Testing a local energy checked on a grid for a quadratic potential with a 1/r⁴ core in three dimensions

(a) A particle in three dimensions has H = −∇² + V with V = 4r² + 1/(4r⁴) (ħ²/2m = 1). E₀ is its lowest energy. The ground state has no node, so work among radial states. Here ∇²ψ = ψ″ + 2ψ′/r, with weight r². Let C be the least value of Hξ/ξ at r = 1, 2 and 3, where ξ > 0 has −ξ′/ξ = 7r/4 − 7/(4r²). Prove or refute the claim E₀ ≥ C.
(b) As in (a), with V = 4r² + 1/(2r⁴).
(c) As in (a), with V = 4r² + 4/r⁴ and −ξ′/ξ = 5 − 5/r.

Bounds are rounded outwards (lower ones down, upper ones up). Gaps and percentages come from the rounded numbers as printed.

(a) The local energy is 4r² + 1/(4r⁴) + 21/4 − (49r²/16 − 49/(8r) + 49/(16r⁴)) = 15r²/16 + 21/4 + 49/(8r) − 45/(16r⁴), with the values
  r = 1: 15/16 + 21/4 + 49/8 − 45/16 = 19/2
  r = 2: 15/4 + 21/4 + 49/16 − 45/256 = 3043/256
  r = 3: 135/16 + 21/4 + 49/24 − 5/144 = 565/36
so C = 19/2 = 9.5. But at r = 1/2 it is 15/64 + 21/4 + 49/4 − 45 = −1745/64, which is lower, so Barta's inequality with ξ does not give C.

Take ψ = φ = r^(7/2) e^(−5r), so that ψ′/φ = 7/(2r) − 5. Averaging over the normalized φ², ⟨rⁿ⁺¹⟩/⟨rⁿ⟩ = (n + 10)/10, so ⟨1/r⁴⟩ = 625/189, ⟨1/r²⟩ = 25/18, ⟨1/r⟩ = 10/9 and ⟨r²⟩ = 11/10. Then
  kinetic = ⟨25 − 35/r + 49/(4r²)⟩ = 25 − 350/9 + 1225/72 = 25/8
  potential = ⟨4r² + 1/(4r⁴)⟩ = 22/5 + 625/756 = 19757/3780
and E₀ ≤ 25/8 + 19757/3780 = 63139/7560 < 8.36. That is less than C, so the claim is false.

A valid lower bound. For real W(r), integrating ‖ψ′ + Wψ‖² by parts gives H = A†A + U, with A = d/dr + W and U = V + div W − W², where div W = W′ + 2W/r (it is enough to treat ψ that vanish near r = 0). As A†A ≥ 0, E₀ ≥ inf U, and a number lies under U if the difference can be written with no negative term. With W = br + a/r², U = (4 − b²)r² + 3b − 2ab/r + (1/4 − a²)/r⁴, and inf U is largest near a = −0.500 and b = 1.80. For W = 7r/4 − 1/(2r²),
  div W = 21/4 and W² = 49r²/16 − 7/(4r) + 1/(4r⁴)
  U = 15r²/16 + 21/4 + 7/(4r)
  r(U − 119/15) = 15r³/16 − 161r/60 + 7/4 = (r − 1)²(15r/16 + 839/960) + (961/960)(r − 29/31)² ≥ 0
so E₀ ≥ 119/15 > 7.93.

So 7.93 ≤ E₀ ≤ 8.36, a gap of 8.2% of the zero-point energy (5.26). Numerically (uncertified) E₀ ≈ 8.261. On the same scale the lower bound misses it by 6.3%, and the upper by 1.9%. C = 9.5 lies above the numerical E₀ by 24% of that scale.

(b) The local energy is 4r² + 1/(2r⁴) + 21/4 − (49r²/16 − 49/(8r) + 49/(16r⁴)) = 15r²/16 + 21/4 + 49/(8r) − 41/(16r⁴), with the values
  r = 1: 15/16 + 21/4 + 49/8 − 41/16 = 39/4
  r = 2: 15/4 + 21/4 + 49/16 − 41/256 = 3047/256
  r = 3: 135/16 + 21/4 + 49/24 − 41/1296 = 2543/162
so C = 39/4 = 9.75. But at r = 1/2 it is 15/64 + 21/4 + 49/4 − 41 = −1489/64, which is lower, so Barta's inequality with ξ does not give C.

Take ψ = φ = r⁴ e^(−5r), so that ψ′/φ = 4/r − 5. Averaging over the normalized φ², ⟨rⁿ⁺¹⟩/⟨rⁿ⟩ = (n + 11)/10, so ⟨1/r⁴⟩ = 125/63, ⟨1/r²⟩ = 10/9, ⟨1/r⟩ = 1 and ⟨r²⟩ = 33/25. Then
  kinetic = ⟨25 − 40/r + 16/r²⟩ = 25 − 40 + 160/9 = 25/9
  potential = ⟨4r² + 1/(2r⁴)⟩ = 132/25 + 125/126 = 19757/3150
and E₀ ≤ 25/9 + 19757/3150 = 28507/3150 < 9.05. That is less than C, so the claim is false.

A valid lower bound. With W = br + a/r², U = (4 − b²)r² + 3b − 2ab/r + (1/2 − a²)/r⁴, and inf U is largest near a = −0.707 and b = 1.75. For W = 17r/10 − 7/(10r²),
  div W = 51/10 and W² = 289r²/100 − 119/(50r) + 49/(100r⁴)
  U = 111r²/100 + 51/10 + 119/(50r) + 1/(100r⁴)
  r⁴(U − 128/15) = 111r⁶/100 − 103r⁴/30 + 119r³/50 + 1/100 = (r − 1)²[(r − 1/6)²(111r²/100 + 259r/100 + 9/25) + 443r²/1200 + r/720] + r/15 ≥ 0
so E₀ ≥ 128/15 > 8.53.

So 8.53 ≤ E₀ ≤ 9.05, a gap of 10% of the zero-point energy (5.21). Numerically (uncertified) E₀ ≈ 8.988. On the same scale the lower bound misses it by 8.8%, and the upper by 1.2%. C = 9.75 lies above the numerical E₀ by 15% of that scale.

(c) The local energy is 4r² + 4/r⁴ + (10/r − 5/r²) − (25 − 50/r + 25/r²) = 4r² − 25 + 60/r − 30/r² + 4/r⁴, with the values
  r = 1: 4 − 25 + 60 − 30 + 4 = 13
  r = 2: 16 − 25 + 30 − 15/2 + 1/4 = 55/4
  r = 3: 36 − 25 + 20 − 10/3 + 4/81 = 2245/81
so C = 13. But at r = 3/2 it is 9 − 25 + 40 − 40/3 + 64/81 = 928/81, which is lower, so Barta's inequality with ξ does not give C.

Take ψ = φ = r^(13/2) e^(−6r), so that ψ′/φ = 13/(2r) − 6. Averaging over the normalized φ², ⟨rⁿ⁺¹⟩/⟨rⁿ⟩ = (n + 16)/12, so ⟨1/r⁴⟩ = 288/455, ⟨1/r²⟩ = 24/35, ⟨1/r⟩ = 4/5 and ⟨r²⟩ = 17/9. Then
  kinetic = ⟨36 − 78/r + 169/(4r²)⟩ = 36 − 312/5 + 1014/35 = 18/7
  potential = ⟨4r² + 4/r⁴⟩ = 68/9 + 1152/455 = 41308/4095
and E₀ ≤ 18/7 + 41308/4095 = 51838/4095 < 12.66. That is less than C, so the claim is false.

A valid lower bound. With W = b + a/r, U = 4r² − b² + (2b − 2ab)/r + (a − a²)/r² + 4/r⁴, and inf U is largest near a = −6.01 and b = 5.46. For W = 17/3 − 37/(6r),
  div W = 34/(3r) − 37/(6r²) and W² = 289/9 − 629/(9r) + 1369/(36r²)
  U = 4r² − 289/9 + 731/(9r) − 1591/(36r²) + 4/r⁴
  r⁴(U − 73/6) = 4r⁶ − 797r⁴/18 + 731r³/9 − 1591r²/36 + 4 = (r − 3/2)²[(r − 2/3)²(4r² + 52r/3 + 4) + r²/18] + r³/54 + r²/72 ≥ 0
so E₀ ≥ 73/6 > 12.16.

So 12.16 ≤ E₀ ≤ 12.66, a gap of 9.8% of the zero-point energy (5.08). Numerically (uncertified) E₀ ≈ 12.640. On the same scale the lower bound misses it by 9.4%, and the upper by 0.39%. C = 13 lies above the numerical E₀ by 7.1% of that scale.